OH⁸⁺ at a bond length of 5, lowest δ state: finding a lower bound with a short, complete proof

An electron moves around two fixed nuclei on the z axis: A, of charge 8, at z = −2.5, and B, of charge 1, at z = 2.5. Its distances are a from A and b from B. E is the lowest level with angular momentum 2 about the z axis. In atomic units, without the constant Coulomb energy between A and B,
  H = −∇²/2 + V, with V = −8/a − 1/b.
A large variational calculation gives E ≈ −3.75139 (computed), and the continuum for this symmetry starts at 0. The task is to prove a lower bound without a basis set, and to find an upper bound.

The configurations are |a − b| ≤ 5 ≤ a + b. Let c = (a² + b² − 25)/(2ab), the cosine of the angle between the directions to A and B. The lowest state is unique and has no nodes beyond those that its symmetry forces, so it is χ times a function of a and b, where χ = (x + iy)². As ∇²χ = 0, ∇²(χf) = χΔf, where Δf = ∇²f + 2∇χ·∇f/χ. Then
  |∇a|² = 1, |∇b|² = 1, ∇a·∇b = c, Δa = 6/a, Δb = 6/b.

The local energy of φ = χ exp(−S) is
  W = Hφ/φ = V + ΔS/2 − |∇S|²/2.
For any state ψ of this form, integration by parts gives ⟨ψ|H − W|ψ⟩ = ∫|∇ψ − ψ∇φ/φ|²/2 ≥ 0, so E ≥ inf W (Barta's inequality). Here S must be finite inside the region. It may have cusps, but no kink across a surface, which would add a delta function to W. To be checked by hand, the proof must be short, so allow at most 20 terms in the numerator of W minus a constant, as one fraction in a and b. Limits are for ε → 0⁺. Proved bounds are rounded outwards, the window comes from the printed bounds, and its percentage is rounded up.

A beam search adds simple terms to S one at a time, within that limit, with constants sized from the variational calculation. At each step it keeps up to three forms of S, judged by their gap to the computed E and the length of the numerator, and in all it tries about 16. The steps below retrace the winning form, and show in hindsight that all but the last fall short of the final bound. Each new term is compared with others that are picked afterwards, from those that do clearly worse, or from the best few of those that are too long for the search.

Start with S = αa + βb, for which
  W = (3α − 8)/a + (3β − 1)/b − α²/2 − β²/2 − αβc.
A search over simple configurations finds a few that bound inf W from above.
  At a = ε, b = 5 + ε (at A), εW tends to C₁ = 3α − 8, which must not be negative.
  At a = 6, b = 1 (on the axis, on the side of B), W is W₁ = −α²/2 − αβ − β²/2 + α/2 + 3β − 7/3.
So inf W ≤ W₁ + 5C₁/6 = −α²/2 − αβ − β²/2 + 3α + 3β − 9 = −9/2 − (α + β − 3)²/2. Whatever the coefficients, that is at most −4.5.

Some candidates for a term γf, with all the coefficients optimized (computed):
  f | terms in the numerator | best γ | inf W
  ln(10 + ab) | 20 | 1.1 | −3.85
  (a − b)⁴ | 37 | −0.00039 | −3.81
  (a − b)² | 15 | −0.017 | −3.78
The winning form has f = (a − b)², for which Δf = 28 − 12a/b − 12b/a − 4c, so that S = αa + βb + γ(a − b)².
The optimum has α ≈ 2.53, β ≈ 0.166 and γ ≈ −0.0171, and gives inf W ≈ −3.778. To leave room to round the coefficients, aim for E ≥ −3.78. No short proof of that is found, nor of E ≥ −3.79, so settle for E ≥ −3.8.

Round the coefficients to fractions one at a time, optimizing the rest again. Repeat with larger denominators, and keep the shortest proof found. With S = 5a/2 + b/5 − (a − b)²/50,
  ∂S/∂a = 5/2 − (a − b)/25
  ∂S/∂b = 1/5 + (a − b)/25
  ΔS = 15/a + 6/(5b) − 14/25 + 6a/(25b) + 6b/(25a) + 2c/25
Multiply W + 3.8 by D = 5000ab, which is positive, one part at a time:
  D(V + 3.8) = −5000a − 40000b + 19000ab
  DΔS/2 = −2500 + 3000a + 37500b + 700a² − 1400ab + 700b²
  D|∇S|²/2 = ab(125 − 2a + 2b)² + 2(125 − 2a + 2b)(5 + a − b)(−25 + a² + b²) + 4ab(5 + a − b)²
    = −31250 − 5750a + 5750b + 1350a² + 15525ab + 1350b² + 230a³ − 690a²b + 690ab² − 230b³ − 4a⁴ + 16a³b − 24a²b² + 16ab³ − 4b⁴
  N = D(W + 3.8) = 28750 + 3750a − 8250b − 650a² + 2075ab − 650b² − 230a³ + 690a²b − 690ab² + 230b³ + 4a⁴ − 16a³b + 24a²b² − 16ab³ + 4b⁴
Put a = 5v + w and b = 5 − 5v + w, with 0 ≤ v ≤ 1 and w ≥ 0. Then
  N = 2500 − 48125v − 625w + 320625v² + 775w² − 310000v³ + 40000v⁴
Rounding each coefficient down gives N ≥ 10Q, where
  Q = 250 − 4900v − 63w + 32000v² + 77w² − 31000v³ + 4000v⁴
    Its terms come closest to cancelling near v = 1, w = 0.41, so try simple squares, including some that are small there, and choose among them by linear programming:
    = 40(1 − v)(2 − 21v)² + 17(1 − 2w)² + 73(1 − 9v)²(1 − v) + 3750v²(1 − v)² + 7v + 5w + 23v² + 9w² + 53v³ + 250v⁴
In the final forms, every term is a product of squares and of factors that are nonnegative in the allowed ranges, so W ≥ −3.8 everywhere, and E ≥ −3.8.

For an upper bound, try ψ = χP exp(−S), with S = α(a + b) and P a polynomial. With the parameters optimized (computed), a constant polynomial gives −1.9506. Add up to three more terms, one at a time, for as long as each closes at least 5% of the gap to the computed E and leaves the working short.
For the first of them, 13 candidates are tried. The best, and a few of those that do clearly worse, would give:
  a⁴: −2.0597
  b³: −2.8855
  b⁴: −3.0581
Keep b⁴.
The other 12 are tried for the next term, and are listed in the same way:
  b²: −3.2573
  (a + b)²: −3.0949
  b³: −3.3190
Keep b³.
The other 11 are tried for the next term, and are listed in the same way:
  ab: −3.3191
  a⁴: −3.3397
  (a + b)²: −3.3259
  b²: −3.4502
  (a − b)²: −3.3483
Keep b².

Take S = 2(a + b) and P = 18 − 2b⁴ + 13b³ − 23b². By the variational principle E ≤ ⟨WP² + |∇P|²/2⟩/⟨P²⟩, where ⟨X⟩ is the mean of X with weight |χ|² exp(−2S). Here
  W = V + ΔS/2 − |∇S|²/2 = −2/a + 5/b − 4 − 4c
  P² = 324 − 828b² + 468b³ + 457b⁴ − 598b⁵ + 261b⁶ − 52b⁷ + 4b⁸
  |∇P|²/2 = 1058b² − 1794b³ + 2257b⁴/2 − 312b⁵ + 32b⁶
Put a = 2.5(λ + μ) and b = 2.5(λ − μ). The volume element times |χ|² is proportional to (1 − μ²)²(λ² − 1)²(λ² − μ²), with μ from −1 to 1 and λ from 1 to ∞. Every integrand is then a polynomial times exp(−kλ), and the integrals Aₙ of λⁿ exp(−kλ) obey Aₙ = A₀ + nAₙ₋₁/k.
With the exact means, ⟨P²⟩ ≈ 1299.965 and ⟨WP² + |∇P|²/2⟩ ≈ −4469.811, which proves E ≤ −3.4384.

Together, −3.8 ≤ E ≤ −3.4384, a window of 0.3616. The continuum for this symmetry starts at 0, so the state is bound, and the window is at most 11% of its binding energy.